Positive operators on three qubits: is AB + BA ≥ 0?

X, Y, Z are Pauli matrices, and a string is a product of them. Show that A and B are nonnegative, and decide whether AB + BA ≥ 0, as it would be for numbers.
  (a) A = 5 − 4X₁Z₂ + 2Z₁Z₂; B = 9 − Z₁X₂ + 4X₁Z₂ + 4X₃
  (b) A = 5 + X₁Z₂ − 4Z₁Z₂; B = 5 − Z₁X₂ + 3X₁Z₂ + X₃
  (c) A = 3 − X₁Z₂ + Z₁Z₂; B = 5 − Z₁X₂ + 3X₁Z₂ + X₃
  (d) A = 4 − X₁Z₂ + 3Z₁Z₂; B = 6 + 4Z₁X₂ − X₁Z₂ + X₃

Bounds are rounded outwards (lower ones down, upper ones up).

(a) A sum Σ aP of mutually anticommuting strings squares to Σ a², so it is at least −√(Σ a²). Splitting the terms into such groups,
  −4X₁Z₂ + 2Z₁Z₂ ≥ −√(16 + 4) = −2√5
and A ≥ 5 − 2√5 ≥ 0.52. Likewise
  −Z₁X₂ + 4X₁Z₂ + 4X₃ ≥ −9 (term by term)
and B ≥ 0. If A and B commuted, that would settle it. But AB − BA = −4iY₂ + 16iY₁.

Anticommuting pairs drop out of the symmetric product: AB + BA = 58 + 8Y₁Y₂ − 32X₁Z₂X₃ − 32X₁Z₂ + 16Z₁Z₂X₃ + 36Z₁Z₂ − 10Z₁X₂ + 40X₃. The question is whether M = AB + BA = 58 + 2H is nonnegative, where H = 4Y₁Y₂ − 16X₁Z₂X₃ − 16X₁Z₂ + 8Z₁Z₂X₃ + 18Z₁Z₂ − 5Z₁X₂ + 20X₃.

Take these blocks side by side (unnormalized, with Z = 1 on ↑):
  |↑↑⟩ + 4|↑↓⟩ − 4|↓↑⟩ + |↓↓⟩ on sites 1 and 2, with ⟨X₁Z₂⟩ = −8/17, ⟨Y₁Y₂⟩ = −1, ⟨Z₁X₂⟩ = 8/17, ⟨Z₁Z₂⟩ = −15/17
  |↑⟩ − |↓⟩ on site 3, with ⟨X₃⟩ = −1
A term's mean is the product of its parts' means in the blocks. This gives ⟨H⟩ = 4·(−1) − 16·(−8/17)·(−1) − 16·(−8/17) + 8·(−15/17)·(−1) + 18·(−15/17) − 5·(8/17) + 20·(−1) = −598/17 ≤ −35.1764. Then ⟨M⟩ = 58 + 2·(−598/17) = −210/17 ≤ −12.3529, so the inequality is false. M's least eigenvalue (uncertified) is about −12.361.

(b) Grouping the terms,
  X₁Z₂ − 4Z₁Z₂ ≥ −√(1 + 16) = −√17
and A ≥ 5 − √17 ≥ 0.87. Likewise
  −Z₁X₂ + 3X₁Z₂ + X₃ ≥ −5 (term by term)
and B ≥ 0. But AB − BA = 8iY₂ − 24iY₁.

Now AB + BA = 56 − 2Y₁Y₂ + 2X₁Z₂X₃ + 40X₁Z₂ − 8Z₁Z₂X₃ − 40Z₁Z₂ − 10Z₁X₂ + 10X₃. The question is whether M = AB + BA = 56 + 2H is nonnegative, where H = −Y₁Y₂ + X₁Z₂X₃ + 20X₁Z₂ − 4Z₁Z₂X₃ − 20Z₁Z₂ − 5Z₁X₂ + 5X₃.

Take these blocks side by side:
  2|↑↑⟩ + |↑↓⟩ − |↓↑⟩ + 2|↓↓⟩ on sites 1 and 2, with ⟨X₁Z₂⟩ = −4/5, ⟨Y₁Y₂⟩ = −1, ⟨Z₁X₂⟩ = 4/5, ⟨Z₁Z₂⟩ = 3/5
  |↑⟩ − |↓⟩ on site 3, with ⟨X₃⟩ = −1
This gives ⟨H⟩ = 1 + (−4/5)·(−1) + 20·(−4/5) − 4·(3/5)·(−1) − 20·(3/5) − 5·(4/5) + 5·(−1) = −164/5 = −32.8. Then ⟨M⟩ = 56 + 2·(−32.8) = −9.6, so the inequality is false. M's least eigenvalue is about −9.689.

(c) Grouping the terms,
  −X₁Z₂ + Z₁Z₂ ≥ −√(1 + 1) = −√2
and A ≥ 3 − √2 ≥ 1.58. Likewise
  −Z₁X₂ + 3X₁Z₂ + X₃ ≥ −5 (term by term)
and B ≥ 0. But AB − BA = −2iY₂ + 6iY₁.

Now AB + BA = 24 + 2Y₁Y₂ − 2X₁Z₂X₃ + 8X₁Z₂ + 2Z₁Z₂X₃ + 10Z₁Z₂ − 6Z₁X₂ + 6X₃. The question is whether M = AB + BA = 24 + 2H is nonnegative, where H = Y₁Y₂ − X₁Z₂X₃ + 4X₁Z₂ + Z₁Z₂X₃ + 5Z₁Z₂ − 3Z₁X₂ + 3X₃.

Take these blocks side by side:
  3|↑↑⟩ + 5|↑↓⟩ − 5|↓↑⟩ + 3|↓↓⟩ on sites 1 and 2, with ⟨X₁Z₂⟩ = −15/17, ⟨Y₁Y₂⟩ = −1, ⟨Z₁X₂⟩ = 15/17, ⟨Z₁Z₂⟩ = −8/17
  |↑⟩ − |↓⟩ on site 3, with ⟨X₃⟩ = −1
This gives ⟨H⟩ = −1 − (−15/17)·(−1) + 4·(−15/17) + (−8/17)·(−1) + 5·(−8/17) − 3·(15/17) + 3·(−1) = −220/17 ≤ −12.9411. Then ⟨M⟩ = 24 + 2·(−220/17) = −32/17 ≤ −1.8823, so the inequality is false. M's least eigenvalue is about −1.889.

(d) Grouping the terms,
  −X₁Z₂ + 3Z₁Z₂ ≥ −√(1 + 9) = −√10
and A ≥ 4 − √10 ≥ 0.83. Likewise
  4Z₁X₂ − X₁Z₂ + X₃ ≥ −6 (term by term)
and B ≥ 0. But AB − BA = 24iY₂ − 6iY₁.

Now AB + BA = 50 − 8Y₁Y₂ − 2X₁Z₂X₃ − 20X₁Z₂ + 6Z₁Z₂X₃ + 36Z₁Z₂ + 32Z₁X₂ + 8X₃. The question is whether M = AB + BA = 50 + 2H is nonnegative, where H = −4Y₁Y₂ − X₁Z₂X₃ − 10X₁Z₂ + 3Z₁Z₂X₃ + 18Z₁Z₂ + 16Z₁X₂ + 4X₃.

Take these blocks side by side:
  3|↑↑⟩ − 5|↑↓⟩ + 5|↓↑⟩ + 3|↓↓⟩ on sites 1 and 2, with ⟨X₁Z₂⟩ = 15/17, ⟨Y₁Y₂⟩ = −1, ⟨Z₁X₂⟩ = −15/17, ⟨Z₁Z₂⟩ = −8/17
  |↑⟩ − |↓⟩ on site 3, with ⟨X₃⟩ = −1
This gives ⟨H⟩ = −4·(−1) − (15/17)·(−1) − 10·(15/17) + 3·(−8/17)·(−1) + 18·(−8/17) + 16·(−15/17) + 4·(−1) = −495/17 ≤ −29.1176. Then ⟨M⟩ = 50 + 2·(−495/17) = −140/17 ≤ −8.2352, so the inequality is false. M's least eigenvalue is about −8.310.